The saturation field of a Heisenberg magnet on a triangle with a tail

Site i has spin sᵢ and spin vector Sᵢ (ħ = 1). When −BΣᵢ Sᵢᶻ is added, the fully polarized state is a ground state exactly when B ≥ B*. Enclose B* for
  (a) H = S₁·S₂ + S₁·S₃ + S₂·S₃ + S₃·S₄, with spin 1 on sites 1, 2 and 4; 1/2 on site 3
  (b) H = 2S₁·S₂ + 3S₁·S₃ + 3S₂·S₃ + 4S₃·S₄, with all spins 1
  (c) H = S₁·S₂ + S₁·S₃ + S₂·S₃ + S₃·S₄, with spin 1/2 on sites 1, 2 and 4; 5/2 on site 3
  (d) H = 3S₁·S₂ + 2S₁·S₃ + 2S₂·S₃ + 2S₃·S₄, with all spins 1/2

Bounds are rounded outwards (lower ones down, upper ones up). Percentages come from the rounded numbers as printed.

(a) Put nᵢ = sᵢ − Sᵢᶻ ≥ 0 and let J be the couplings. Counted from the polarized state, the energy is Σ Jnᵢnⱼ + Σ (B − Σⱼ Jsⱼ)nᵢ plus the transverse exchange. With |A|² = A†A, that exchange is the cross part of W/2, where
  W = (1/3)|S₃⁺ + 3S₄⁺|² + (1/2)|2S₁⁺ + S₂⁺ + S₃⁺|² + (1/6)|3S₂⁺ + S₃⁺|².
The rest of W is Σ κᵢSᵢ⁻Sᵢ⁺, and Sᵢ⁻Sᵢ⁺ = nᵢ(2sᵢ + 1 − nᵢ) ≤ 2sᵢnᵢ. Both W and Σ Jnᵢnⱼ are nonnegative and can be dropped. So no number of flips lowers the energy once B ≥ Σⱼ Jsⱼ + κᵢsᵢ at every site:
site | Σⱼ Jsⱼ | κᵢ | field
1 | 3/2 | 2 | 7/2
2 | 3/2 | 1/2 + 3/2 = 2 | 7/2
3 | 3 | 1/3 + 1/2 + 1/6 = 1 | 7/2
4 | 1/2 | 3 | 7/2
So B* ≤ 7/2.

One magnon, made by Σ uᵢSᵢ⁻, lowers the energy if B < Σ Jsᵢsⱼ(uᵢ − uⱼ)²/Σ sᵢuᵢ². With u = (−1, −1, 6, −1),
  B* ≥ [(3/2)·7²]/[3·1² + (1/2)·6²] = 7/2 = 3.5. The bounds meet, so B* = 7/2 = 3.5.

(b) Now
  W = (1/38)|8S₃⁺ + 19S₄⁺|² + (1/34)|17S₁⁺ + 4S₂⁺ + 6S₃⁺|² + (39/238)|7S₂⁺ + 2S₃⁺|² + (27/266)|S₃⁺|².
It is enough that B reach these fields:
site | Σⱼ Jsⱼ | κᵢ | field
1 | 5 | 17/2 | 27/2
2 | 5 | 8/17 + 273/34 = 17/2 | 27/2
3 | 10 | 32/19 + 18/17 + 78/119 + 27/266 = 7/2 | 27/2
4 | 4 | 19/2 | 27/2
So B* ≤ 27/2.

With u = (−2, −2, 7, −3),
  B* ≥ [6·9² + 4·10²]/[2·2² + 7² + 3²] = 443/33 ≥ 13.4242.

Hence 13.4242 ≤ B* ≤ 13.5, a gap of 0.56% of the lower bound. Numerically (uncertified) B* ≈ 13.4244, so the upper bound has over 99% of the slack.

(c) Now
  W = (1/3)|S₃⁺ + 3S₄⁺|² + (1/2)|2S₁⁺ + S₂⁺ + S₃⁺|² + (1/6)|3S₂⁺ + S₃⁺|².
It is enough that B reach these fields:
site | Σⱼ Jsⱼ | κᵢ | field
1 | 3 | 2 | 4
2 | 3 | 1/2 + 3/2 = 2 | 4
3 | 3/2 | 1/3 + 1/2 + 1/6 = 1 | 4
4 | 5/2 | 3 | 4
So B* ≤ 4.

With u = (4, 5, −3, 5),
  B* ≥ [(1/4)·1² + (5/4)·7² + (5/2)·8²]/[(1/2)·4² + 5² + (5/2)·3²] = 443/111 ≥ 3.9909.

Hence 3.9909 ≤ B* ≤ 4, a gap of 0.23% of the lower bound. Numerically B* ≈ 4.00000, so the lower bound has all of the slack.

(d) Now
  W = (2/3)|S₃⁺ + 3S₄⁺|² + (1/3)|3S₁⁺ + 3S₂⁺ + 2S₃⁺|².
It is enough that B reach these fields:
site | Σⱼ Jsⱼ | κᵢ | field
1 | 5/2 | 3 | 4
2 | 5/2 | 3 | 4
3 | 3 | 2/3 + 4/3 = 2 | 4
4 | 1 | 6 | 4
So B* ≤ 4.

With u = (5, −3, −3, 1),
  B* ≥ [(5/4)·8² + (1/2)·4²]/[(1/2)·5² + 3² + (1/2)·1²] = 4. The bounds meet, so B* = 4.